An SU(N) antiferromagnet on a graph of six sites and ten bonds

Each site has one of N colours A, B, …, and Pᵢⱼ swaps two sites. Enclose the lowest eigenvalue E₀ of
  (a) H = 2P₁₂ + 2P₂₃ + 2P₂₄ + 3P₂₅ + 3P₂₆ + 2P₃₅ + 2P₃₆ + 2P₄₅ + 2P₄₆ + P₅₆, with N = 3
  (b) H = 3P₁₂ + P₂₃ + P₂₄ + P₂₅ + P₂₆ + P₃₅ + P₃₆ + P₄₅ + P₄₆ + P₅₆, with N = 3
  (c) H = 4P₁₂ + P₂₃ + P₂₄ + 4P₂₅ + 4P₂₆ + P₃₅ + P₃₆ + P₄₅ + P₄₆ + 4P₅₆, with N = 3

Bounds are rounded outwards (lower ones down, upper ones up). Percentages come from the rounded numbers as printed.

(a) Each swap is ±1, so E₀ ≥ −21. A group of sites is classified by Young diagrams of at most N rows, written by their row lengths. The sum of the swaps of a new site with the group equals the content of the new box, its column minus its row (Jucys and Murphy). Too few colours forbid the lowest contents. All the swaps within a group add up to the sum of its contents. The swaps of two new sites with a group add up to their two contents minus their own swap, which must be 1 if their boxes share a row and −1 if they share a column. Split H into the left sides of
  (3/2)(P₁₂ + P₂₃ + P₂₄ + P₂₅ + P₂₆) ≥ −3: site 2's box has content at least 1 − N = −2
  P₃₅ + P₃₆ + P₄₅ + P₄₆ ≥ −2: adding 3 and 4 to {5, 6} gives at least 1 − 2 − 1 from (1, 1), −1 + 0 − 1 from (2)
  (1/2)(P₂₅ + P₃₅ + P₄₅ + P₂₆ + P₃₆ + P₄₆) ≥ −3/2: adding 5 and 6 to {2, 3, 4} gives at least 1 + 2 − 1 from (1, 1, 1), 0 − 2 − 1 from (2, 1), −1 + 0 − 1 from (3)
  (1/2)(P₂₃ + P₂₅ + P₂₆ + P₃₅ + P₃₆ + P₅₆) ≥ −1: the narrowest diagram has contents 0, −1, −2, 1
  (1/2)(P₂₄ + P₂₅ + P₂₆ + P₄₅ + P₄₆ + P₅₆) ≥ −1: the narrowest diagram has contents 0, −1, −2, 1
  (1/2)P₁₂ ≥ −1/2
The shared terms add up: 1/2 + 3/2 = 2 for P₁₂; 3/2 + 1/2 = 2 for P₂₃, P₂₄; 3/2 + 1/2 + 1/2 + 1/2 = 3 for P₂₅, P₂₆; 1 + 1/2 + 1/2 = 2 for P₃₅, P₃₆, P₄₅, P₄₆; 1/2 + 1/2 = 1 for P₅₆. So E₀ ≥ −9.

For an upper bound, take the antisymmetric states of colours ABC on sites 1, 2 and 3; ABC on sites 4, 5 and 6. A swap is −1 within a group, and between groups its mean is the chance that the two colours agree. So ⟨H⟩ = 2·(−1) + 2·(−1) + 2·(1/3) + 3·(1/3) + 3·(1/3) + 2·(1/3) + 2·(1/3) + 2·(−1) + 2·(−1) − 1 = −5.

Hence −9 ≤ E₀ ≤ −5, a gap of 33% of the trial energy's depth below the spectrum's mean (at 7). Numerically (uncertified) E₀ ≈ −7.9104, so the upper bound has 73% of the slack.

(b) Each swap is ±1, so E₀ ≥ −12. Split H into the left sides of
  (1/2)(P₂₃ + P₃₅ + P₃₆ + P₂₄ + P₄₅ + P₄₆) ≥ −3/2: adding 3 and 4 to {2, 5, 6} gives at least 1 + 2 − 1 from (1, 1, 1), 0 − 2 − 1 from (2, 1), −1 + 0 − 1 from (3)
  (1/2)(P₂₃ + P₂₅ + P₂₆ + P₃₅ + P₃₆ + P₅₆) ≥ −1: the narrowest diagram has contents 0, −1, −2, 1
  (1/2)(P₂₄ + P₂₅ + P₂₆ + P₄₅ + P₄₆ + P₅₆) ≥ −1: the narrowest diagram has contents 0, −1, −2, 1
  3P₁₂ ≥ −3
Here 1/2 + 1/2 = 1 for P₂₃, P₃₅, P₃₆, P₂₄, P₄₅, P₄₆, P₂₅, P₂₆, P₅₆. So E₀ ≥ −13/2 = −6.5.

For an upper bound, take the antisymmetric states of colours ABC on sites 1, 2 and 3; ABC on sites 4, 5 and 6. So ⟨H⟩ = 3·(−1) − 1 + 1/3 + 1/3 + 1/3 + 1/3 + 1/3 − 1 − 1 − 1 = −16/3 ≤ −5.3333.

Hence −6.5 ≤ E₀ ≤ −5.3333, a gap of 13% of the trial energy's depth below the spectrum's mean (at 4). Numerically E₀ ≈ −6.0000, so the upper bound has 57% of the slack.

(c) Each swap is ±1, so E₀ ≥ −22. Split H into the left sides of
  2(P₁₂ + P₂₅ + P₂₆) ≥ −4: site 2's box has content at least −2
  P₂₃ + P₂₅ + P₂₆ + P₃₅ + P₃₆ + P₅₆ ≥ −2: the narrowest diagram has contents 0, −1, −2, 1
  P₂₄ + P₂₅ + P₂₆ + P₄₅ + P₄₆ + P₅₆ ≥ −2: the narrowest diagram has contents 0, −1, −2, 1
  2P₁₂ + 2P₅₆ ≥ −4
Here 2 + 2 = 4 for P₁₂; 2 + 1 + 1 = 4 for P₅₆, P₂₅, P₂₆. So E₀ ≥ −12.

For an upper bound, take the antisymmetric states of colours AB on sites 1 and 3; ABC on sites 2, 5 and 6; B on site 4. So ⟨H⟩ = 4·(1/3) + 1/3 + 1/3 + 4·(−1) + 4·(−1) + 1/3 + 1/3 + 1/3 + 1/3 + 4·(−1) = −26/3 ≤ −8.6666.

Hence −12 ≤ E₀ ≤ −8.6666, a gap of 21% of the trial energy's depth below the spectrum's mean (at 22/3). Numerically E₀ ≈ −10.4244, so the upper bound has 53% of the slack.